First hole band in a continuum model of twisted bilayer MoTe₂ at 3.7°

Take a moiré period of 5.5 nm and a mass of 0.6 mₑ, rounded so that a wave p = (h, j), in reciprocal vectors 60° apart, costs 110|p|² = 110(h² + hj + j²) meV. Summing over g = (1, 0), (−1, 1), (0, −1), and with illustrative couplings, one valley's holes see −42 Σ cos(g·r + 145°) in layer 1 and −42 Σ cos(g·r − 145°) in layer 2. Tunnelling out of layer 2 multiplies by −6 Σ exp(iq·r), over q = (−1/3, −1/3), (2/3, −1/3), (−1/3, 2/3). Bloch vector k has p = k + G + K in layer 1 and k + G − K in layer 2, with K = (1/3, 1/3). G is any reciprocal vector. With bands E₁(k) ≤ E₂(k) ≤ …, bound the first one's width W and the gap Δ = min E₂ − max E₁, and test whether the band is topological.

Bounds not marked as approximate are rounded outwards (lower ones down, upper ones up), scaled squared distances up and margins down. Percentages and bounds on W and Δ come from the printed numbers.

The potential is at least −114.2 and the tunnelling at most 18 in norm, so H ≥ 110|p|² − 132.2. Using that on the waves beyond a cutoff, in the Schur complement, gives a lower matrix to set against Ritz's. At Γ and ±K, combine each wave with its turns by 120°, which takes (1, 0) to (−1, 1), and by 240°, weighted by 1, ωᵐ and ω²ᵐ, with ω = exp(2πi/3). H conserves this rotation index m, and the waves with |p|² ≤ 1/3 give these small matrices:

k | m | layer: diagonal entry | size of coupling | lowest level ≤ | with more waves
Γ | 0 | 1: 110/3 − 42 cos 145° ≈ 71.071; 2: 110/3 − 42 cos 145° ≈ 71.071 | 12 | 59.08 | [46.23, 46.24]
Γ | 1 | 1: 110/3 − 42 cos 265° ≈ 40.33; 2: 110/3 − 42 cos 265° ≈ 40.33 | 6 | 34.33 | [28.72, 28.73]
Γ | 2 | 1: 110/3 − 42 cos 25° ≈ −1.398; 2: 110/3 − 42 cos 25° ≈ −1.398 | 6 | −7.39 | [−18.45, −18.44]
K | 0 | 1: 110/3 − 42 cos 145° ≈ 71.07; 2: 0 | 6√3 | −1.48 | [−25.53, −25.52]
K | 1 | 1: 110/3 − 42 cos 25° ≈ −1.398 | – | −1.39 | [−15.62, −15.61]
K | 2 | 1: 110/3 − 42 cos 265° ≈ 40.33 | – | 40.33 | [34.51, 34.52]

Inversion with the layers swapped gives −K the levels of K, with the same m. In the whole zone |k| ≤ 1/√3, and one lower matrix serves for all levels below −11 if the omitted waves lie higher:

waves | omitted waves at least | upper − lower for E₁ and E₂ at the corners
24 | 110(√(13/3) − 1/√3)² − 132.2 ≈ 117 | up to about 3.3
42 | 110(√(19/3) − 1/√3)² − 132.2 ≈ 281 | up to about 0.14
72 | 110(√(31/3) − 1/√3)² − 132.2 ≈ 633 | up to about 0.0013

The symmetry k → −k, the rotations and a mirror with complex conjugation leave 1/12 of the zone, a triangle with corners Γ = (0, 0), M = (1/2, 0) and K = (1/3, 1/3). Cut it into cells, and let μ ≤ E₁ be the lower matrix's least eigenvalue. For any point c, μ − 110|k − c|² is concave in k, so its least value at the corners bounds the whole cell. With rounded entries, four triangles give E₁ ≥ −26.47:

corners | μ there | c | 110 × squared distance to c | least difference
Γ, (1/4, 0), (1/6, 1/6) | −18.45, −20.36, −21.45 | (0.11, 0.11) | 4.00, 1.80, 1.06 | −22.51
(1/6, 1/6), (1/3, 1/12), K | −21.45, −22.32, −25.53 | (0.29, 0.29) | 5.02, 3.92, 0.62 | −26.47
(1/4, 0), M, (1/6, 1/6) | −20.36, −22.07, −21.45 | (0.34, 0.08) | 2.39, 2.12, 2.48 | −24.19
(1/3, 1/12), M, K | −22.32, −22.07, −25.53 | (0.39, 0.23) | 3.64, 4.37, 0.89 | −26.44

From above, freeze each cell's lowest state at its centre. Its energy is convex in k, so the corners prove E₁ ≤ −16.13:

corners | frozen state's energy there
Γ, (1/4, 0), (1/12, 1/12) | −16.13, −18.30, −18.88
(1/12, 1/12), (1/4, 0), (1/6, 1/6) | −18.30, −19.42, −20.43
(1/6, 1/6), M, K | −19.38, −19.38, −23.83
(1/4, 0), M, (1/6, 1/6) | −19.04, −19.52, −19.92

E₂ is bounded from below like E₁, after adding to the lower matrix a large multiple of the projector on the centre's lowest state, which has rank one. Conversely, E₁ ≤ −25.525 at K, E₁ ≥ −18.444 at Γ and E₂ ≤ −19.338 at M, so Δ ≤ −0.894 and W ≥ 7.081. The slack is the distance to that, as a share of it. Now bisect the worst cell repeatedly, each half keeping its parent's bound if that is better. Here the corner values and distances aren't rounded.

triangles, at most | min E₁ ≥ | max E₁ ≤ | min E₂ ≥ | W ≤ | slack | time
4 | −26.42 | −16.13 | −20.85 | 10.29 | 45% | 0.2 s
16 | −25.533 | −18.438 | −19.388 | 7.095 | 0.20% | 0.98 s
64 | −25.533 | −18.438 | −19.340 | 7.095 | 0.20% | 2.3 s

So 7.081 ≤ W ≤ 7.095 and −0.902 ≤ Δ ≤ −0.894 meV. The bands overlap in energy, so these bounds don't show that band 1 is separate, or decide its Chern number.

As the bias (half of which is added to layer 1, and half taken from the last layer) varies from its 0 meV, these are the lowest state's m and the least margin by which it lies below the next:

bias | Γ | K | −K
0 | 2, by 5.8 | 0, by 9.9 | 0, by 9.9
5 | 2, by 7.7 | 0, by 14 | 0, by 4.9
15 | 2, by 16 | 0, by 24 | 1, by 4.9
40 | 2, by 40 | 0, by 49 | 1, by 29
80 | 2, by 50 | 0, by 89 | 1, by 50

So bands 1 and 2 touch at −K between 5 and 15.